Six protons and seven neutrons in the 0f7/2 shell with a schematic force: bounds on the lowest T = 1/2 level

Six protons and seven neutrons occupy one j = 7/2 orbit, a finite basis of 16 states. In MeV,
H = −3 n₀ + 2 n₁ + 3 n₂ + 3 n₄ − n₅ − 3 n₆ + n₇,
where n_J counts the pairs of angular momentum J = 0, …, 7 (isospin 1 for even J, 0 for odd). Bound E, the lowest of the 16 levels with isospin T = 1/2 and any total spin I.

After allowing for any numerical error, bounds are rounded outwards (lower ones down, upper ones up). Gaps and percentages come from the printed numbers.

⟨H⟩ depends only on the mean n_J ≥ 0, so minimizing it under any conditions that every state obeys bounds E from below. There are 13·12/2 = 78 pairs, so E ≥ 78·(−3) = −234. Written as a sum over pairs, T² fixes Y = n₀ + n₂ + n₄ + n₆ at T(T + 1)/2 + 3·13·11/8 = 54. These sum rules give −186.00, at n₀ = 54 and n₅ = 24.

The square of the rank-k multipole operator (k = 1, …, 7) can't be negative. Recoupled into pairs, it is G_k = 13 + 2 Σ R_k(J) n_J ≥ 0, with R_k(J) = −8(−1)^J{7/2 7/2 J; 7/2 7/2 k} (a 6j symbol). The isovector one (k ≥ 1) is G′_k = 39 + 2 (Σ_(J even) − 3 Σ_(J odd)) R_k(J) n_J ≥ 0. The three holes form pairs too. In a channel of w = 2J + 1 (singlet) or 3(2J + 1) (triplet) states, reordering the operators counts h_J = n_J + w(1 − 2·13/16) ≥ 0 of them, so n₀ ≥ 15/8, n₁ ≥ 15/8, n₂ ≥ 75/8, n₃ ≥ 35/8, n₄ ≥ 135/8, n₅ ≥ 55/8, n₆ ≥ 195/8 and n₇ ≥ 75/8. The SO(5) quasi-spin Casimir gives n₀ = [(13 − v)(9 − v)/4 + t(t + 1) − 3/4]/8 at seniority v and reduced isospin t. State counting allows (v, t) = (1, 1/2) and (3, 1/2), with n₀ = 3 and 15/8, so n₀ ≤ 3.

Of these 23 inequalities the minimum violates 15. Each step imposes the violated one that raises the bound most. Only the closest runners-up are named.
1. Imposing n₄ ≥ 135/8 gives E ≥ −84.75, at n₀ = 297/8, n₄ = 135/8 and n₅ = 24. In its place, G₃ (which was −96) would give −88.57, n₂ ≥ 75/8 would give −129.75 and n₇ ≥ 75/8 would give −167.25.
2. Imposing n₂ ≥ 75/8 gives E ≥ −28.50, at n₀ = 111/4, n₂ = 75/8, n₄ = 135/8 and n₅ = 24. In its place, n₇ ≥ 75/8 would give −66.00, G′₅ (which was −103) would give −68.14 and G₃ (which was −47) would give −71.38.
3. Imposing n₇ ≥ 75/8 gives E ≥ −9.75, at n₀ = 111/4, n₂ = 75/8, n₄ = 135/8, n₅ = 117/8 and n₇ = 75/8. In its place, G′₅ (which was −74) would give −17.28.
4. Imposing n₁ ≥ 15/8 gives E ≥ −4.13, at n₀ = 111/4, n₁ = 15/8, n₂ = 75/8, n₄ = 135/8, n₅ = 51/4 and n₇ = 75/8. In its place, n₃ ≥ 35/8 would give −5.38.
5. Imposing n₃ ≥ 35/8 gives E ≥ 0.25, at n₀ = 111/4, n₁ = 15/8, n₂ = 75/8, n₃ = 35/8, n₄ = 135/8, n₅ = 67/8 and n₇ = 75/8. In its place, G′₅ (which was −50) would give −3.59.
6. Imposing n₆ ≥ 195/8 gains nothing, but moves the minimum to n₀ = 27/8, n₁ = 15/8, n₂ = 75/8, n₃ = 35/8, n₄ = 135/8, n₅ = 67/8, n₆ = 195/8 and n₇ = 75/8.
7. G₁ = 13 − (126 n₀ + 118 n₁ + 102 n₂ + 78 n₃ + 46 n₄ + 6 n₅ − 42 n₆ − 98 n₇)/63 is −1/7 there. Imposing G₁ ≥ 0 gains nothing, but moves the minimum to n₀ = 93/28, n₁ = 15/8, n₂ = 75/8, n₃ = 35/8, n₄ = 135/8, n₅ = 67/8, n₆ = 171/7 and n₇ = 75/8.
8. Imposing n₀ ≤ 3 gains nothing, but moves the minimum to n₀ = 3, n₁ = 15/8, n₂ = 75/8, n₃ = 35/8, n₄ = 135/8, n₅ = 67/8, n₆ = 99/4 and n₇ = 75/8.
Now all 23 hold, and n₆ ≥ 195/8 and G₁ are no longer tight. The linear program's multipliers give a certificate, in which no term after the first is negative in this sector. Using Σ n_J = 78,
H = 0.25 + 6 h₄ + 6 h₂ + 2 h₇ + 3 h₁ + h₃ − 2 (Y − 54) ≥ 0.25.
Leaving out one group at a time, the linear program falls to −12.84 without the hole pairs, and can spare seniority, the G′_k, the even-rank G_k or the odd-rank G_k.

Trial states in this sector bound E from above. The one of seniority 1, with n_J ≈ 3.00, 2.00, 9.44, 4.67, 17.00, 7.33, 24.56, 10.00, gives E ≤ 3.34. The best T = 1/2 vector in 22 determinants (20 ms), with n_J ≈ 1.88, 1.88, 9.38, 5.07, 16.88, 7.65, 25.87, 9.40, gives E ≤ 1.06. The best vector's excess of 0.81 MeV over 0.25 comes from the certificate's terms (multiplier times value in the unrounded state), led by 1·0.695 for h₃ (86%), 2·0.0272 for h₇ (7%) and 6·0.00891 for h₄ (7%).

For O of the form a†a†a† (T1) or a†a†a (T2), the three-body terms of O†O + OO† ≥ 0 cancel, which leaves 37 matrix conditions on the n_J, of size ≤ 8. Step 8 violates three, above all T2 at rank 1/2 and isospin 1/2. With all 37, a minimum (uncertified) has n_J ≈ 1.97, 1.88, 9.38, 4.45, 16.88, 8.30, 25.78, 9.38.
conditions | E ≥ | gap | time
sum rules | −186.00 | 3334% | <1 ms
linear program | 0.25 | 14% | 5 ms
+ T1 | 0.25 | 14% | 30 ms
+ T2 | 0.32 | 13% | 80 ms
Gaps to the upper bound are shares of the 5.61 MeV of binding below 6.67, the mean energy of all T = 1/2 states. So 0.32 ≤ E ≤ 1.06 MeV, with the lower bound from the T2 row, whose own certificate isn't printed.

At fixed I, Σ J(J + 1) n_J is fixed too, and each spin gets its own two lower bounds and upper bound. Here are eight of them.
I | levels | linear program | + T1, T2 | E ≤
1/2 | 1 | 7.25 | 7.27 | 10.76
3/2 | 1 | 6.75 | 6.77 | 9.67
5/2 | 2 | 5.91 | 5.93 | 6.13
7/2 | 3 | 0.25 | 0.43 | 1.56
9/2 | 2 | 3.25 | 3.27 | 4.93
11/2 | 2 | 1.63 | 1.65 | 5.11
13/2 | 2 | 0.91 | 0.91 | 1.06
15/2 | 1 | 0.48 | 0.54 | 9.40
The lowest T = 1/2 level lies at or below 1.06. Run on all 10 possible spins, listed or not, the linear program leaves I = 7/2, 13/2 or 15/2 for it, the least bound among the rest being 1.63 at I = 11/2. Adding T1 and T2 excludes no more. The least of all the spins' bounds, at I = 7/2, sharpens the result to E ≥ 0.43 MeV.